Pairing of 23 active neutrons in orbits of a spherical Nilsson potential: quasi-spin bounds

Above a frozen core, the model keeps three levels (0j15/2, 2d5/2, 1g7/2) at ε = 0, 1.5, 2.5 MeV, with room for 8, 3, 4 time-reversed pairs. Of the 23 neutrons, one in 2d5/2 stays unpaired (seniority 1), and its fixed energy 1.5 is left out. With p_j pairs in level j, and S₊ = Σ S_j₊ creating a pair in any state,
H = 3 p₂ + 5 p₃ − G S₊S₋, G = 0.8 MeV.
Bound the lowest energy E in this sector.

Bounds are rounded outwards (lower ones down, upper ones up), and the terms that go into them to the safe side. Gaps come from the printed numbers, unless stated otherwise.

Blocking leaves Ω = 8, 2, 4 places for 11 pairs. The levels are quasi-spins 4, 1, 2, with S_j₊S_j₋ = p_j(Ω_j − p_j + 1). The Fermi sea p = (8, 2, 1) gives E ≤ 11 − 0.8·(8·1 + 2·1 + 1·4) = −0.2. The total quasi-spin is ≤ 7, so its Casimir gives S₊S₋ ≤ 11·4 = 44 and E ≥ 11 − 0.8·44 = −24.2. The state φ that attains 44 fills each level to 11/14, and has energy (11/14)·26 − 35.2 ≤ −14.77.

Hole pairs as bosons. The full levels have Σ 2ε_jΩ_j = 26, and S₊S₋ = S₋S₊ + 8. Since Ω_j − p_j ≥ S_j₋S_j₊/Ω_j, Cauchy–Schwarz shows that each of the 3 missing pairs takes away at most z, for any z > 5 with G Σ Ω_j/(z − 2ε_j) ≤ 1. At z = 13.532 that sum is 0.8·(8/13.532 + 2/10.532 + 4/8.532) < 1, so E ≥ 26 − 6.4 − 3·13.532 ≥ −21.00.

Cauchy–Schwarz. Here the hole ordering S₊S₋ = S₋S₊ + 8 does better. With weights w = 0.46, 0.22, 0.32 of sum 1, S₋S₊ ≤ Σ S_j₋S_j₊/w_j, so H ≥ Σ f_j(p_j) − 6.4 with convex f_j:
f₁ = −(0.8/0.46)(p + 1)(8 − p), increments −10.43, −6.96, −3.48, 0, 3.48, 6.96, 10.43, 13.91
f₂ = 3 p − (0.8/0.22)(p + 1)(2 − p), increments 3.00, 10.27
f₃ = 5 p − (0.8/0.32)(p + 1)(4 − p), increments 0, 5.00, 10.00, 15.00
The 11 smallest increments end at 10.27 (next: 10.43) and give p = (6, 2, 3), so E ≥ −24.348 + 6 + 5 − 6.4 ≥ −19.75.

Barta. No off-diagonal element of H is positive, so E is at least the least local energy Hψ/ψ of any ψ > 0. With the amplitude Π x_j^p_j on each placement of the 11 pairs, Hψ/ψ = Σ 2ε_j p_j − G[11 + (Σ p_j/x_j)(Σ (Ω_j − p_j) x_j)]. For x = 1, 0.78, 0.63, the five lowest of the 9 fillings p and the highest are
(5, 2, 4): 26 − 0.8·(11 + 13.91331·3) ≥ −16.192
(8, 2, 1): 11 − 0.8·(11 + 12.15141·1.89) ≥ −16.173
(8, 0, 3): 15 − 0.8·(11 + 12.76191·2.19) ≥ −16.159
(7, 0, 4): 20 − 0.8·(11 + 13.3493·2.56) ≥ −16.140
(8, 1, 2): 13 − 0.8·(11 + 12.4567·2.04) ≥ −16.130
(7, 2, 2): 16 − 0.8·(11 + 12.7388·2.26) ≥ −15.832
So E ≥ −16.192.

Two-level pieces. Write H as a sum of two pieces, each with one step of the spectrum and a share of G, so that E is at least the sum of their minima. With q pairs above level k, a piece is tridiagonal in q, for two quasi-spins that Perron–Frobenius makes maximal.
k | piece | quasi-spins | q | lowest ≥
1 | 3 q − 0.48 S₊S₋ | 4, 3 | 3 to 6 | −7.828
2 | 2 q − 0.32 S₊S₋ | 5, 2 | 1 to 4 | −8.311
Piece 1 has diagonal (−0.6, −0.48, 1.56, 5.52) and off-diagonal −0.48·(√96, √140, √108). Shifted by 7.828, its pivots are 7.23, 4.29, 1.87, 0.0089 > 0.
Piece 2 has diagonal (−2.48, −3.68, −3.6, −2.24) and off-diagonal −0.32·(√60, √108, √96). Shifted by 8.311, its pivots are 5.83, 3.58, 1.62, 0.0011 > 0.
Summing both, E ≥ −16.139.

The projected BCS state (S₁₊ + 0.77 S₂₊ + 0.63 S₃₊)¹¹|blocked⟩/11! has a squared norm of about 10.9, the t¹¹ coefficient of (1 + t)⁸ (1 + 0.5929 t)² (1 + 0.3969 t)⁴. It has ⟨p⟩ ≈ 6.79, 1.52, 2.69 and, from unrounded values, Σ 2ε_j⟨p_j⟩ ≤ 18.02129 and ⟨S₊S₋⟩ ≥ 42.47211, so E ≤ 18.02129 − 0.8·42.47211 ≤ −15.9563. Barta's least and greatest local energies Hψ/ψ for a converged ψ > 0 (9 components, 10 ms) give −15.9571 ≤ E ≤ −15.9570, with ⟨p⟩ ≈ 6.79, 1.52, 2.69. That upper bound is a gain of 15.757 MeV on the sea, of which this projected state misses 0.0044%.

The column G = 0.8 gives the gap from each lower bound above to −15.9570, as a share of that gain. The other two use their own gains, and retuned, unrounded bounds.
method | G = 0.2 | G = 0.8 | G = 3.2 | time
Casimir | 457% | 52% | 11% | <1 ms
bosons | 146% | 32% | 7.3% | 40 ms
Cauchy–Schwarz | 21% | 24% | 16% | 40 ms
Barta | 33% | 1.5% | 0.059% | 10 ms
two-level pieces | 40% | 1.2% | 0.049% | 8 ms